Exactly solvable pieces for the spin-1/2 Heisenberg model on the bilayer star lattice, J = (1, 1, 1)

Spins 1/2 sit on the infinite bilayer star lattice. Its 2D cell has twelve sites (A1 to A12), and A5(0,−1) is A5 shifted by (0,−1) cells. Each cell's 24 bonds form three symmetry classes:
class 1, J₁ = 1: A1–A3, A1–A12, A2–A7, A2–A9, A3–A12, A4–A5, A4–A8, A5–A8, A6–A10, A6–A11, A7–A9, A10–A11 (in a layer, making triangles)
class 2, J₂ = 1: A1–A5(0,−1), A2–A6(0,−1), A3–A4, A7–A11(−1,0), A8–A12(1,0), A9–A10 (in a layer, making dimers)
class 3, J₃ = 1: A1–A2, A3–A9, A4–A10, A5–A6, A7–A12, A8–A11 (rungs, making dimers)
H = Σ J Sᵢ·Sⱼ counts each bond once, with ħ = 1. Bound the ground-state energy per site, e.

Decimal bounds are rounded outwards (lower ones down, upper ones up). Gaps and percentages come from the printed numbers.

Let cₖ be the mean of ⟨S·S⟩ over class k. The classes have 1, 1/2 and 1/2 bonds per site, so e = c₁ + (1/2)c₂ + (1/2)c₃. An operator inequality on a small piece, averaged over its symmetry copies, constrains c₁, c₂ and c₃ in any state. Minimizing e under such constraints gives a lower bound. A piece's sites are numbered as listed, and a sum of spins shares its letter with its quantum number.

Single bonds allow −3/4 ≤ c₁, c₂, c₃ ≤ 1/4, so e ≥ −3/2, with the optimum c = (−3/4, −3/4, −3/4).

Stars.
(a) On the four-arm star {A1, A2, A3, A12, A5(0,−1)}, K = S₂+S₃+S₄+S₅ and T = S₁+K give S₁·K = (1/2)T(T+1) − (1/2)K(K+1) − 3/8, with minimum −3/2 at (K, T) = (2, 3/2) (next −1 at (1, 1/2), then 0 at (0, 1/2)). Its bonds 1–3, 1–4 (class 1), 1–5 (class 2) and 1–2 (class 3) give 2c₁ + c₂ + c₃ ≥ −3/2, which the last optimum's −3 violates.
By (a), e = (1/2)(2c₁ + c₂ + c₃) ≥ −3/4, now at c = (−1/4, −3/4, −1/4).

Simplices.
(b) On the triangle {A1, A3, A12}, T = S₁+S₂+S₃ gives S₁·S₂ + S₁·S₃ + S₂·S₃ = (1/2)T(T+1) − 9/8, with minimum −3/4 at T = 1/2 (next 3/4 at 3/2). Its three bonds of class 1 give 3c₁ ≥ −3/4, which the last optimum's −3/4 just meets.
They gain nothing, as c = (−1/4, −3/4, −1/4) still satisfies the one inequality kept for these pieces.

Complete multipartite pieces.
(c) On the square {A1, A7, A2, A12} (opposite corners first), K = S₁+S₂, L = S₃+S₄ and T = K+L give K·L = (1/2)T(T+1) − (1/2)L(L+1) − (1/2)K(K+1), with minimum −2 at (K, L, T) = (1, 1, 0) (next −1 at (1, 1, 1)). Its bonds 1–4, 2–3 (class 1) and 1–3, 2–4 (class 3) give 2c₁ + 2c₃ ≥ −2, which the last optimum's −1 satisfies.
They gain nothing, as c = (−1/4, −3/4, −1/4) still satisfies both inequalities kept for these pieces. The other is 2c₂ + 2c₃ ≥ −2, from equal weights on the square {A1, A6(0,−1), A2, A5(0,−1)} (opposite corners first).

Pieces with weighted inner bonds.
(d) On the 5-site piece {A1, A2, A5(0,−1), A3, A12}, K = S₄+S₅, L = S₂+S₃+K and T = S₁+L give 2S₁·L + S₄·S₅ = T(T+1) − L(L+1) + (1/2)K(K+1) − 3/2, with minimum −11/4 at (K, L, T) = (0, 1, 1/2) and (1, 2, 3/2) (next −7/4 at (1, 1, 1/2)). Its bonds 1–4, 1–5, 4–5 (class 1), 1–3 (class 2) and 1–2 (class 3), counted with their weights, give 5c₁ + 2c₂ + 2c₃ ≥ −11/4, which the last optimum's −13/4 violates.
The new optimum also rests on a piece of an earlier kind.
(e) On the two-arm star {A1, A2, A5(0,−1)}, K = S₂+S₃ and T = S₁+K give S₁·K = (1/2)T(T+1) − (1/2)K(K+1) − 3/8, with minimum −1 at (K, T) = (1, 1/2) (next 0 at (0, 1/2), then 1/2 at (1, 3/2)). Its bonds 1–3 (class 2) and 1–2 (class 3) give c₂ + c₃ ≥ −1, which the last optimum's −1 just meets.
By (e) and (d), e = (1/10)(c₂ + c₃) + (1/5)(5c₁ + 2c₂ + 2c₃) ≥ −1/10 − 11/20 = −13/20, now at c = (−3/20, −3/4, −1/4).

Trial states give upper bounds.
Point the spins in a plane, with A1 at 0°, A2 at 180°, A3 at 120°, A4 at 300°, A5 at 180°, A6 at 0°, A7 at 60°, A8 at 60°, A9 at 300°, A10 at 120°, A11 at 240°, A12 at 240° in every cell. Then c₁ = (1/4)cos 120°, c₂ = (1/4)cos 180° and c₃ = (1/4)cos 180°, so e ≤ −3/8 = −0.375.
Put A2, A4, A5, A9, A11 and A12 down and A1, A3, A6, A7, A8 and A10 up in every cell. Then 8 of 12, 6 of 6 and 6 of 6 bonds are antiparallel, so c = (−1/12, −1/4, −1/4) and e ≤ −1/3 < −0.3333.
On each antiparallel bond, with i up and j down, now apply exp(−2iθ SˣᵢSʸⱼ), and write s = sin θ, u = cos θ. These gates commute, and a partner of spin S shortens a site's mean spin by u^(2S). Summing 2S over a site's partners gives m = 3 (A1, A2, A3, A4, A5, A6, A9, A10) and 4 (A7, A8, A11, A12). With g = uᵐ⁻¹, a gated bond's ⟨S·S⟩ is multiplied by gᵢgⱼ + s(gᵢ + gⱼ), and any other's by u^(2S) for each partner that its ends don't share:
  c₁ = (1/12)u⁴ − (1/6)u⁵ − (1/6)su² − (1/6)su³
  c₂ = −(1/6)u⁴ − (1/12)u⁶ − (1/3)su² − (1/6)su³
  c₃ = −(1/6)u⁴ − (1/12)u⁶ − (1/3)su² − (1/6)su³
At s = 0.35, c ≈ (−0.15519, −0.33497, −0.33497) and e ≤ −0.4901.
Or isolate the squares {A1, A7, A2, A12}, {A3, A10, A4, A9} and {A5, A11, A6, A8}, repeated in every cell. Rotation-averaged ground states make all other bonds vanish. On {A1, A7, A2, A12}, the levels are those of (c). So e ≤ (−3 × 2)/12 = −1/2 = −0.5.

Each row keeps the pieces above it, except in the last column. Gaps run from the exact fractions above to the −1/2 of the product of pieces, relative to its magnitude.
pieces added | inequalities kept for these pieces (the strongest for each left side) | e ≥ | gap | e ≥ from these and single bonds
single bonds | 6 | −1.5000 | 200% | −1.5000
stars | 8 | −0.7500 | 50% | −0.7500
simplices | 1 | −0.7500 | 50% | −1.0000
complete multipartite pieces | 2 | −0.7500 | 50% | −1.2500
pieces with weighted inner bonds | 7 | −0.6500 | 30% | −0.7000
The last column also rests on:
  for simplices, e = (1/2)c₂ + (1/2)c₃ + (1/3)(3c₁) ≥ −3/8 − 3/8 − 1/4 = −1
  for complete multipartite pieces, e = (1/2)c₁ + (1/2)c₂ + (1/4)(2c₁ + 2c₃) ≥ −3/8 − 3/8 − 1/2 = −5/4
  for pieces with weighted inner bonds, e = (1/10)c₂ + (1/10)c₃ + (1/5)(5c₁ + 2c₂ + 2c₃) ≥ −3/40 − 3/40 − 11/20 = −7/10
Of the inequalities kept in all rows together, twelve aren't printed above, as no bound in the table needs them.

So −0.6500 ≤ e ≤ −0.5000. With e ≤ −1/2, single bonds and the lettered inequalities force −0.250 ≤ c₁ ≤ 0.000.

Varying J₂ alone also uses:
  5c₁ + 2c₃ ≥ −9/4, from weights 2 (1–2, 1–3, 1–4) and 1 (3–4) on the tailed triangle {A1, A2, A3, A12}
The bound is then a broken line:
J₂ | optimal c | e ≥
0 to 1 | (−3/20, −1/4, −3/4) | −21/40 − (1/8)J₂
1 to 2 | (−3/20, −3/4, −1/4) | −11/40 − (3/8)J₂